Bottom of the lowest band, from local energies, in a base-centred orthorhombic lattice with space group C222₁

A particle in the infinite continuum has H = −∇² + V, where

V = −6 C₁ + 8 C₂ + 4 C₃
C₁ = cos x cos y
C₂ = cos x sin y sin z
C₃ = sin x cos y cos z

The coordinates are the phases bᵢ·r of the conventional cell's reciprocal basis, so ∇² = ∂x² + 1.5∂y² + 2∂z², with energies in units of ħ²b₁²/2m. Reciprocal vectors G = (h, j, l) have integer entries with h + j even, and |G|² = h² + 1.5j² + 2l². Bound the least energy E₀, which is measured from V's mean.

Bounds are rounded outwards (lower ones down, upper ones up). Percentages come from the printed numbers.

Term by term V ≥ −(6×1 + 8×1 + 4×1) = −18, and subdividing the cell proves V ≥ v = −10.1. To improve on E₀ ≥ −10.1, write H = (∇ + ∇S)†·(∇ + ∇S) + ε, with S real and periodic. Here ε = V + ∇²S − |∇S|² is the local energy of exp(−S). The first term is nonnegative and annihilates exp(−S), so min ε ≤ E₀ ≤ max ε (Barta).

Build S from C₁, C₂ and C₃. Each symmetrized wave C below has −∇²C = tC, so its coefficient in ∇Cᵢ·∇Cⱼ is that in CᵢCⱼ times (tᵢ + tⱼ − t)/2.

wave | t | size at most
C₁ | 2.5 | 1
C₂ | 4.5 | 1
C₃ | 4.5 | 1
C₄ = cos 2x | 4 | 1
C₅ = sin 2x cos z | 6 | 1
C₆ = cos 2y | 6 | 1
C₇ = sin 2y sin z | 8 | 1
C₈ = cos 2z | 8 | 1
C₉ = cos 2x cos 2y | 10 | 1
C₁₀ = cos 2x sin 2y sin z | 12 | 1
C₁₁ = sin 2x cos 2y cos z | 12 | 1
C₁₂ = cos 2x cos 2z | 12 | 1
C₁₃ = cos 2y cos 2z | 14 | 1
C₁₄ = cos 2x cos 2y cos 2z | 18 | 1
C₁₅ = sin 2x sin 2y sin 2z | 18 | 1

C₁² = 1/4 + (1/4) C₄ + (1/4) C₆ + (1/4) C₉, so |∇C₁|² = 5/8 + (1/8) C₄ − (1/8) C₆ − (5/8) C₉
C₁C₂ = (1/4) C₇ + (1/4) C₁₀, so ∇C₁·∇C₂ = −(1/8) C₇ − (5/8) C₁₀
C₁C₃ = (1/4) C₅ + (1/4) C₁₁, so ∇C₁·∇C₃ = (1/8) C₅ − (5/8) C₁₁
C₂² = 1/8 + (1/8) C₄ − (1/8) C₆ − (1/8) C₈ − (1/8) C₉ − (1/8) C₁₂ + (1/8) C₁₃ + (1/8) C₁₄, so |∇C₂|² = 9/16 + (5/16) C₄ − (3/16) C₆ − (1/16) C₈ + (1/16) C₉ + (3/16) C₁₂ − (5/16) C₁₃ − (9/16) C₁₄
C₂C₃ = (1/8) C₁₅, so ∇C₂·∇C₃ = −(9/16) C₁₅
C₃² = 1/8 − (1/8) C₄ + (1/8) C₆ + (1/8) C₈ − (1/8) C₉ − (1/8) C₁₂ + (1/8) C₁₃ − (1/8) C₁₄, so |∇C₃|² = 9/16 − (5/16) C₄ + (3/16) C₆ + (1/16) C₈ + (1/16) C₉ + (3/16) C₁₂ − (5/16) C₁₃ + (9/16) C₁₄

For S = s₁C₁ + s₂C₂ + s₃C₃, ε has mean −0.625 s₁² − 0.5625 s₂² − 0.5625 s₃², and its terms include C₁ times −6 − 2.5 s₁, C₂ times 8 − 4.5 s₂ and C₃ times 4 − 4.5 s₃.

The coefficients −2.4, 16/9 and 8/9 would make ∇²S cancel V. Tuned for a term-by-term estimate, S = 0.89 C₂ + 0.89 C₃ gives
ε = −0.8911125 − 6 C₁ + 3.995 C₂ − 0.005 C₃ − 0.0990125 C₉ − 0.2970375 C₁₂ + 0.4950625 C₁₃ + 0.8911125 C₁₅.
The waves add up to at most 11.783 in size, so E₀ ≥ −12.68, which is no better than v.

Tuned for the true minimum, S = −0.97 C₁ + C₂ + 0.44 C₃ gives
ε = −1.2594625 − 3.575 C₁ + 3.5 C₂ + 2.02 C₃ − 0.3696125 C₄ + 0.1067 C₅ + 0.2688125 C₆ − 0.2425 C₇ + 0.0504 C₈ + 0.5134625 C₉ − 1.2125 C₁₀ − 0.5335 C₁₁ − 0.2238 C₁₂ + 0.373 C₁₃ + 0.4536 C₁₄ + 0.495 C₁₅.
At (0, 0, π/2), ε ≈ −5.08, and subdivision proves −5.16 ≤ ε ≤ 5.1 everywhere.

Since min ε is concave in S, it can be maximized numerically, and then proved by subdivision. The listed waves join S in order of their terms' sizes in the last ε above. The shortfall is measured from the upper end of −3.934 ≤ E₀ ≤ −3.933, which Ritz's method and a Schur complement give in 561 fully symmetric functions (the ground state is positive, so it has that symmetry).

waves in S | rounded coefficients of C₁, C₂, C₃ | E₀ ≥ | relative shortfall | time
C₁, C₂ and C₃ | −0.97, 1.0, 0.44 | −5.15 | 31% | 73 ms
+ C₁₀, C₁₁ | −1.0, 1.0, 0.27 | −5.12 | 30% | 0.3 s
+ C₉, C₁₄, C₁₅ | −1.2, 1.3, 0.52 | −4.57 | 16% | 2.5 s
+ C₄, C₅, C₆, C₇, C₈, C₁₂, C₁₃ | −1.3, 1.3, 0.52 | −4.26 | 8.3% | 0.6 s
+ 15 more from the previous row's ε | −1.4, 1.4, 0.57 | −4.08 | 3.7% | 0.9 s

Second-order perturbation theory gives −6²×(1/4)/2.5 − 8²×(1/8)/4.5 − 4²×(1/8)/4.5 ≈ −5.822, which is provably too low, by about 48% of |E₀|.

Scale V by λ, and compare the first row's bound and relative shortfall with those of the Schur complement on the 5 functions of least t, which lowers λV among the rest to a floor proved afresh for each λ. Barta's bounds use the unrounded coefficients.

λ | E₀ at most | floor of λV | rounded coefficients in S | Barta | Schur
0.25 | −0.3483 | −2.51 | −0.42, 0.37, 0.22 | −0.681 (96%) | −0.3535 (1.5%)
1 | −3.933 | −10.1 | −0.97, 1.0, 0.44 | −5.15 (31%) | −5.86 (49%)
4 | −26.1 | −40.1 | −2.0, 2.4, 1.0 | −28.7 (10%) | −40.4 (55%)
16 | −131.1 | −161 | −4.2, 5.2, 2.4 | −135.3 (3.2%) | −186 (42%)

Barta's bound is the higher only at λ = 1, 4 and 16.